Temple–Kato bounds from the top down for a cosine potential between two walls

(a) A particle on 0 < θ < π, with ψ = 0 at both ends, has H = −d²/dθ² + V with V = −(1/2) cos θ − (1/4) cos 2θ − 2 cos 3θ (ħ²/2m = 1). E₀ < E₁ < … are its levels. Starting from a crude lower bound on E₂, enclose E₁ and then E₀.
(b) As in (a), with V = −(1/2) cos θ − (1/2) cos 2θ − 2 cos 3θ.
(c) As in (a), with V = −(1/2) cos θ − cos 2θ − 2 cos 3θ.

Bounds are rounded outwards (lower ones down, upper ones up). Gaps and percentages come from the rounded numbers as printed.

(a) Writing ψ = f(θ) sin θ turns H into −∇² + V on f, where ∇²f = f″ + 2f′ cot θ, with weight sin²θ, and V gains the constant 1. With c = cos θ ∈ [−1, 1] and the constant 1 included, V = −8c³ − c²/2 + 11c/2 + 5/4.

Without V, level n is n(n + 2). Since
  V + 7/4 = −8c³ − c²/2 + 11c/2 + 3 = (1 − c)[8(c + 17/32)² + 95/128] ≥ 0
min–max gives E₂ ≥ 8 − 7/4 = 25/4.

Write η for a state's mean energy and σ² for its variance. For χ = c, (H − 4)χ = −8c⁴ − c³/2 + 11c²/2 + c/4. Averaging over the normalized measure, ⟨cⁿ⁺²⟩/⟨cⁿ⟩ = (n + 1)/(n + 4) and odd moments vanish, so ⟨c²⟩ = 1/4, ⟨c⁴⟩ = 1/8, ⟨c⁶⟩ = 5/64 and ⟨c⁸⟩ = 7/128. Then
  ‖χ‖² = ⟨c²⟩ = 1/4
  (χ, (H − 4)χ) = ⟨−8c⁵ − c⁴/2 + 11c³/2 + c²/4⟩ = −1/16 + 1/16 = 0
  ‖(H − 4)χ‖² = ⟨64c⁸ + 8c⁷ − 351c⁶/4 − 19c⁵/2 + 30c⁴ + 11c³/4 + c²/16⟩ = 7/2 − 1755/256 + 15/4 + 1/64 = 105/256
so η₁ = 4 and σ₁² = (105/256)/(1/4) = 105/64. As (H − E₁)(H − 25/4) ≥ 0, E₁ ≥ 4 − (105/64)/(25/4 − 4) = 157/48 > 3.27.

Now E₁ ≥ 13/4 serves in Temple's inequality for the lowest level. For f = 1 − c, (H − 1)f = 8c⁴ − 15c³/2 − 6c² + 9c/4 + 1/4. With the same moments,
  ‖f‖² = ⟨c² − 2c + 1⟩ = 1/4 + 1 = 5/4
  (f, (H − 1)f) = ⟨−8c⁵ + 31c⁴/2 − 3c³/2 − 33c²/4 + 2c + 1/4⟩ = 31/16 − 33/16 + 1/4 = 1/8
  ‖(H − 1)f‖² = ⟨64c⁸ − 120c⁷ − 159c⁶/4 + 126c⁵ + 25c⁴/4 − 123c³/4 + 33c²/16 + 9c/8 + 1/16⟩ = 7/2 − 795/256 + 25/32 + 33/64 + 1/16 = 449/256
so η = 1 + (1/8)/(5/4) = 11/10 and σ² = (449/256)/(5/4) − (1/10)² = 2229/1600. Thus E₀ ≥ 11/10 − (2229/1600)/(13/4 − 11/10) = 311/688 > 0.45.

Since E₀ ≤ 11/10, also (H − 11/10)(H − E₁) ≥ 0, and χ gives Kato's E₁ ≤ 4 + (105/64)/(4 − 11/10) = 4237/928 < 4.57.

So 0.45 ≤ E₀ ≤ 1.10, a gap of 18% of the zero-point energy (3.63). Numerically (uncertified) E₀ ≈ 0.880. On the same scale the lower bound misses it by 12%, and the upper by 6.1%. The interval 3.27 ≤ E₁ ≤ 4.57, around the numerical 4.110, is 40% of the numerical spacing. Note that η₁ ≈ 4.000 lies below E₁, so it is no upper bound.

(b) With c = cos θ ∈ [−1, 1] and the constant 1 included, V = −8c³ − c² + 11c/2 + 3/2.

Without V, level n is n(n + 2). Since
  V + 2 = −8c³ − c² + 11c/2 + 7/2 = (1 − c)[8(c + 9/16)² + 31/32] ≥ 0
min–max gives E₂ ≥ 8 − 2 = 6.

For χ = c, (H − 4)χ = −8c⁴ − c³ + 11c²/2 + c/2. Averaging over the normalized measure, ⟨cⁿ⁺²⟩/⟨cⁿ⟩ = (n + 1)/(n + 4) and odd moments vanish, so ⟨c²⟩ = 1/4, ⟨c⁴⟩ = 1/8, ⟨c⁶⟩ = 5/64 and ⟨c⁸⟩ = 7/128. Then
  ‖χ‖² = ⟨c²⟩ = 1/4
  (χ, (H − 4)χ) = ⟨−8c⁵ − c⁴ + 11c³/2 + c²/2⟩ = −1/8 + 1/8 = 0
  ‖(H − 4)χ‖² = ⟨64c⁸ + 16c⁷ − 87c⁶ − 19c⁵ + 117c⁴/4 + 11c³/2 + c²/4⟩ = 7/2 − 435/64 + 117/32 + 1/16 = 27/64
so η₁ = 4 and σ₁² = (27/64)/(1/4) = 27/16. As (H − E₁)(H − 6) ≥ 0, E₁ ≥ 4 − (27/16)/(6 − 4) = 101/32 > 3.15.

Now E₁ ≥ 25/8 serves in Temple's inequality for the lowest level. For f = 1 − c, (H − 1)f = 8c⁴ − 7c³ − 13c²/2 + 2c + 1/2. With the same moments,
  ‖f‖² = ⟨c² − 2c + 1⟩ = 1/4 + 1 = 5/4
  (f, (H − 1)f) = ⟨−8c⁵ + 15c⁴ − c³/2 − 17c²/2 + 3c/2 + 1/2⟩ = 15/8 − 17/8 + 1/2 = 1/4
  ‖(H − 1)f‖² = ⟨64c⁸ − 112c⁷ − 55c⁶ + 123c⁵ + 89c⁴/4 − 33c³ − 5c²/2 + 2c + 1/4⟩ = 7/2 − 275/64 + 89/32 − 5/8 + 1/4 = 103/64
so η = 1 + (1/4)/(5/4) = 6/5 and σ² = (103/64)/(5/4) − (1/5)² = 499/400. Thus E₀ ≥ 6/5 − (499/400)/(25/8 − 6/5) = 85/154 > 0.55.

Since E₀ ≤ 6/5, also (H − 6/5)(H − E₁) ≥ 0, and χ gives Kato's E₁ ≤ 4 + (27/16)/(4 − 6/5) = 1031/224 < 4.61.

So 0.55 ≤ E₀ ≤ 1.20, a gap of 16% of the zero-point energy (4.00). Numerically (uncertified) E₀ ≈ 0.997. On the same scale the lower bound misses it by 11%, and the upper by 5.1%. The interval 3.15 ≤ E₁ ≤ 4.61, around the numerical 4.104, is 47% of the numerical spacing. Note that η₁ ≈ 4.000 lies below E₁, so it is no upper bound.

(c) With c = cos θ ∈ [−1, 1] and the constant 1 included, V = −8c³ − 2c² + 11c/2 + 2.

Without V, level n is n(n + 2). Since
  V + 5/2 = −8c³ − 2c² + 11c/2 + 9/2 = (1 − c)[8(c + 5/8)² + 11/8] ≥ 0
min–max gives E₂ ≥ 8 − 5/2 = 11/2.

For χ = c, (H − 4)χ = −8c⁴ − 2c³ + 11c²/2 + c. Averaging over the normalized measure, ⟨cⁿ⁺²⟩/⟨cⁿ⟩ = (n + 1)/(n + 4) and odd moments vanish, so ⟨c²⟩ = 1/4, ⟨c⁴⟩ = 1/8, ⟨c⁶⟩ = 5/64 and ⟨c⁸⟩ = 7/128. Then
  ‖χ‖² = ⟨c²⟩ = 1/4
  (χ, (H − 4)χ) = ⟨−8c⁵ − 2c⁴ + 11c³/2 + c²⟩ = −1/4 + 1/4 = 0
  ‖(H − 4)χ‖² = ⟨64c⁸ + 32c⁷ − 84c⁶ − 38c⁵ + 105c⁴/4 + 11c³ + c²⟩ = 7/2 − 105/16 + 105/32 + 1/4 = 15/32
so η₁ = 4 and σ₁² = (15/32)/(1/4) = 15/8. As (H − E₁)(H − 11/2) ≥ 0, E₁ ≥ 4 − (15/8)/(11/2 − 4) = 11/4 = 2.75.

Now E₁ ≥ 27/10 serves in Temple's inequality for the lowest level. For f = 1 − c, (H − 1)f = 8c⁴ − 6c³ − 15c²/2 + 3c/2 + 1. With the same moments,
  ‖f‖² = ⟨c² − 2c + 1⟩ = 1/4 + 1 = 5/4
  (f, (H − 1)f) = ⟨−8c⁵ + 14c⁴ + 3c³/2 − 9c² + c/2 + 1⟩ = 7/4 − 9/4 + 1 = 1/2
  ‖(H − 1)f‖² = ⟨64c⁸ − 96c⁷ − 84c⁶ + 114c⁵ + 217c⁴/4 − 69c³/2 − 51c²/4 + 3c + 1⟩ = 7/2 − 105/16 + 217/32 − 51/16 + 1 = 49/32
so η = 1 + (1/2)/(5/4) = 7/5 and σ² = (49/32)/(5/4) − (2/5)² = 213/200. Thus E₀ ≥ 7/5 − (213/200)/(27/10 − 7/5) = 151/260 > 0.58.

Since E₀ ≤ 7/5, also (H − 7/5)(H − E₁) ≥ 0, and χ gives Kato's E₁ ≤ 4 + (15/8)/(4 − 7/5) = 491/104 < 4.73.

So 0.58 ≤ E₀ ≤ 1.40, a gap of 17% of the zero-point energy (4.72). Numerically (uncertified) E₀ ≈ 1.219. On the same scale the lower bound misses it by 14%, and the upper by 3.8%. The interval 2.75 ≤ E₁ ≤ 4.73, around the numerical 4.081, is 69% of the numerical spacing. Note that η₁ ≈ 4.000 lies below E₁, so it is no upper bound.